Hydrogen near a hard hyperbolic hollow

Let r₁ and r₂ be the distances from z = −1 and z = 1 on the axis. An electron is kept to r₁ − r₂ > 0.5, with ψ = 0 on the boundary and H = −½∇² − 1/r₂, in atomic units. Enclose E, the lowest level with L_z = 0, in the 3D continuum.

Bounds are rounded outwards (lower ones down, upper ones up), as are the least and greatest ratios before they are added. Gaps come from the printed numbers.

Removing the wall gives E ≥ −1/2.

With ξ, η = (r₁ ± r₂)/2 and ψ = f(ξ)g(η), 2r₁r₂(H − ε)ψ/ψ = α(ξ) + β(η), where
  αf = (1 − ξ²)f″ − 2ξf′ − (2εξ² + 2ξ)f,
  βg = (η² − 1)g″ + 2ηg′ + (2εη² − 2η)g.
For positive f and g that vanish at the wall, min α + min β ≥ 0 proves E ≥ ε, and max α + max β ≤ 0 proves E ≤ ε, since (H − ε)ψ/ψ then has one sign (Barta). Write ε = −p²/2. Put t = (ξ − 1)/(ξ + 1) in f and η = 1 − 0.75t in g, with derivatives in t from now on. The form f = e^(−pξ)(ξ + 1)^σ u(t), with σ = 1/p − 1, keeps α bounded. When a quotient's numerator and denominator are expanded in t^j(1 − t)^(n − j), it is a weighted mean of the ratios of their coefficients.

At p = 0.628:
  24649αu = −(24649t − 49298t² + 24649t³)u″ − (24649 − 82014.288t − 4553t²)u′ − (23218.684784 + 8649t)u,
  u = 28 + 3t,
  α = (−724070.173952 − 65785.190352t − 12288t²)/[24649(28 + 3t)],
  with ratios −724070.173952/690172 ≈ −1.0491, −1513925.538256/1454291 ≈ −1.0410, −802143.364304/764119 ≈ −1.0498.
  3βg = −(8t − 3t²)g″ − (8 − 6t)g′ − (7.183152 − 6.274728t + 0.665523t²)g, and a finite β needs g″(1) = −(2/5)g′(1),
  g = (1 − t)(58 − 17t + 4t²) = 58 − 75t + 21t² − 4t³,
  β = (183.377184 − 35.952192t − 30.003318t² + 36.412803t³ − 2.662092t⁴)/[3(58 − 17t + 4t²)],
  with ratios 183.377184/174 ≈ 1.0539, 697.556544/645 ≈ 1.0815, 962.40321/903 ≈ 1.0658, 602.058327/567 ≈ 1.0618, 151.172385/135 ≈ 1.1198.
Since −1.050 + 1.053 > 0, E ≥ −0.19720.

At p = 0.621:
  385641αu = −(385641t − 771282t² + 385641t³)u″ − (385641 − 1258496.244t − 85077t²)u′ − (378955.897119 + 143641t)u,
  u = 9 + t,
  α = (−3796244.074071 − 413228.653119t − 58564t²)/[385641(9 + t)],
  with ratios −3796244.074071/3470769 ≈ −1.0938, −8005716.801261/7327179 ≈ −1.0926, −4268036.72719/3856410 ≈ −1.1067.
  24βg = −(64t − 24t²)g″ − (64 − 48t)g′ − (57.255384 − 49.883076t + 5.2061535t²)g,
  g = (1 − t)(84 − 25t + 6t²) = 84 − 109t + 31t² − 6t³,
  β = (2166.547744 − 570.437016t − 299.926098t² + 429.4522935t³ − 31.236921t⁴)/[24(84 − 25t + 6t²)],
  with ratios 2166.547744/2016 ≈ 1.0747, 8095.75396/7464 ≈ 1.0846, 10988.049318/10440 ≈ 1.0525, 6784.4800255/6552 ≈ 1.0355, 1694.4000025/1560 ≈ 1.0862.
Since −1.092 + 1.087 < 0, E ≤ −0.19282.

Polynomials fitted to flatten α and β do better, and are checked exactly. Numerical solutions guide the fits and each ε. The ranges are taken at ε ≈ E, and gaps are relative to the free level's binding 1/2.
degree | range of α | range of β | lower | upper | relative gap | seconds
2 | 3.1e-4 | 1.3 | −0.25 | −0.10 | 0.30 | 0.1
3 | 2.8e-5 | 0.031 | −0.1967 | −0.1933 | 0.0068 | 0.1
4 | 4.0e-6 | 0.018 | −0.1962 | −0.1942 | 0.0040 | 0.1
6 | 1.3e-7 | 2.8e-4 | −0.195222 | −0.195191 | 6.2e-5 | 0.1
8 | 6.2e-9 | 5.0e-6 | −0.19520710 | −0.19520656 | 1.1e-6 | 0.1
11 | 1.0e-10 | 1.1e-8 | −0.1952068369 | −0.1952068357 | 2.4e-9 | 0.2
α and β approach the separation constants −1.068 and 1.068 (uncertified).

Scaling the wall and both foci together:
nucleus's z | lower | upper
0.7 | −0.14305 | −0.14304
0.9 | −0.17493 | −0.17492
1 | −0.19521 | −0.19520
1.4 | −0.28798 | −0.28797